The electron repulsion of O₂NH from energy bounds alone

O₂NH is planar (yz), with N–H in that order along the twofold axis z. It has N–O = 1.21 Å, N–H = 1.05 Å and ∠ONH = 116°. Ĥ is the Coulomb Hamiltonian of 10 electrons (14 more are frozen) in 9 orbitals: 3b₂² 1b₁² 4b₂² 6a₁² 1a₂² of Hartree–Fock (RHF) in cc-pVDZ, and the 4 virtual combinations closest to the STO-3G space. Its rounded integrals define a finite-basis problem, not the continuum one. Energies are in mEh, with totals counted from E(RHF) = −204.636 Eh. The Fock levels are 3b₂ −739 (81% on O), 1b₁ −728 (54% on N), 4b₂ −518 (100% on O), 6a₁ −511 (86% on O), 1a₂ −463 (100% on O), 2b₁ 139 (54% on O), 7a₁ 431 (57% on H), 8a₁ 639 (50% on O) and 5b₂ 782 (51% on O). Percentages are uncertified weights of orbitals on sets of like atoms and, below, of vectors in excitations i → a of the RHF determinant (only the largest are listed).

ψ is the lowest of 1374 ¹A₁ states (in C₂v), and A is the electron repulsion, Σ1/r_ij over pairs of the 10 active electrons (in Eh). Operators are projected on these states. Enclose ⟨A⟩ in ψ from the concavity of the lowest energy of Ĥ + λA, using a sharp floor under the second level and these trial states, found anew at each λ in fixed orbitals: configuration interaction truncated by excitation rank. Bounds are rounded outwards. Widths are taken from the printed bounds; other table entries, intermediate steps and diagnostics use unrounded values.

As exceptions, the worked example's bounds on ⟨A⟩, its δ, each λ* and ratios quoted in the text come from the printed numbers. The Ritz bound U is rounded up, and Temple's L down.

The RHF value is 19.5. A's spectrum lies between A₋ = 17.81 and A₊ = 25.26. With ψ as a trial state, the lowest ¹A₁ level of Ĥ + λ(A − 19.47) obeys E₀(λ) ≤ E₀(0) + λ(⟨A⟩ − 19.47). So ⟨A⟩ is enclosed by a Ritz bound U ≥ E₀(0) and Temple's L = E − σ²/(β − E) ≤ E₀(±λ), where E and σ are a trial state's mean energy and spread. β is the second level (at λ = 0, 51% 6a₁² → 2b₁²) rounded down, and is proved by an untimed Cholesky factorization after lifting the lowest state. λ is in mEh per Eh.

CISDT (277 functions) has U = −96.5. At λ = 100, L = −118.95 − 94.944²/(347 + 118.95) ≈ −138.3, so ⟨A⟩ ≥ 19.47 + (−138.3 + 96.5)/100 ≈ 19.05. At λ = −200, L = −82.33 − 54.852²/(328 + 82.33) ≈ −89.7, so ⟨A⟩ ≤ 19.47 + (−96.5 + 89.7)/200 ≈ 19.44.
λ | E | σ | β | L | ⟨A⟩
−1000 | −332.8 | 44.6 | −199 | −347.7 | ≤ 19.73
−500 | −117.1 | 35.8 | 235 | −120.8 | ≤ 19.52
−200 | −82.3 | 54.9 | 328 | −89.7 | ≤ 19.44
−100 | −84.9 | 65.3 | 347 | −94.9 | ≤ 19.46
−50 | −89.5 | 71.6 | 354 | −101.1 | ≤ 19.57
0 | −96.5 | 78.6 | 360 | −110.1 | –
20 | −100.1 | 81.6 | 361 | −114.6 | ≥ 18.56
50 | −106.2 | 86.4 | 359 | −122.3 | ≥ 18.95
100 | −118.9 | 94.9 | 347 | −138.3 | ≥ 19.05
200 | −154.2 | 114 | 303 | −182.8 | ≥ 19.03
500 | −344.0 | 181 | 139 | −411.8 | ≥ 18.83

Summed over excited states, the uncertified curvature −E₀″(0) is χ = 2×0.461²/554 (67% 6a₁ → 7a₁) + 2×0.274²/642 (71% 6a₁ → 8a₁) + … ≈ 0.00111. If the uncertainty δ = U − L(0) = 13.6 and χ stayed constant, ±λ would give a width of 2δ/λ + χλ, which is least, 0.35, at λ* = √(27.2/0.00111) ≈ 160. Of the actual 0.39, rounding aside, about 51% comes from the errors of L, 41% from curvature and the rest from the error of U. Upper bounds E cannot replace L: doing so at λ = ±5 would claim [19.3007, 19.3061], and miss the true 19.2965.

For each trial space, trying round λ in a range set by λ*, the excitation gap and A's spread, and with the width in units of 0.172, the distance from RHF's 19.468 to the uncertified true 19.296:
trial | dimension | ms each | δ | λ* | best λ tried | lower | upper | width
RHF | 1 | <0.1 | 420 | 870 | 200, −500 | A₋ | 20.6 | 16
CISD | 67 | 0.5 | 37 | 260 | ±200 | 18.82 | 19.56 | 4.3
CISDT | 277 | 3 | 14 | 160 | 100, −200 | 19.05 | 19.44 | 2.3
CISDTQ | 720 | 31 | 0.98 | 42 | ±50 | 19.244 | 19.341 | 0.56
CISDTQ5 | 1119 | 120 | 0.062 | 11 | ±10 | 19.284 | 19.308 | 0.14
CISDTQ56 | 1328 | 190 | 0.0017 | 1.8 | ±2 | 19.2945 | 19.2985 | 0.023

From CISDT to CISDTQ56, δ shrinks 8200-fold and the width 98-fold. The RHF value, 19.46757, is first excluded by CISDT, and CISDTQ56 proves that correlation in this space lowers ⟨A⟩ by 0.1690 to 0.1731 Eh.

Varying N–O, with new orbitals but λ kept near its best value above, CISDTQ56 gives:
N–O | RHF value | β − U | δ | λ | lower | upper
1.10 Å | 20.11 | 583 | 0.00079 | ±1 | 19.9518 | 19.9549
1.21 Å | 19.47 | 459 | 0.0017 | ±2 | 19.2945 | 19.2985
1.40 Å | 18.46 | 298 | 0.0035 | ±5 | 18.2419 | 18.2468
1.60 Å | 17.55 | 147 | 0.0047 | ±5 | 17.2914 | 17.2959
1.90 Å | 16.44 | 33 | 0.0072 | ±5 | 16.2390 | 16.2446

So ⟨A⟩ falls at each step from 1.10 Å to 1.90 Å.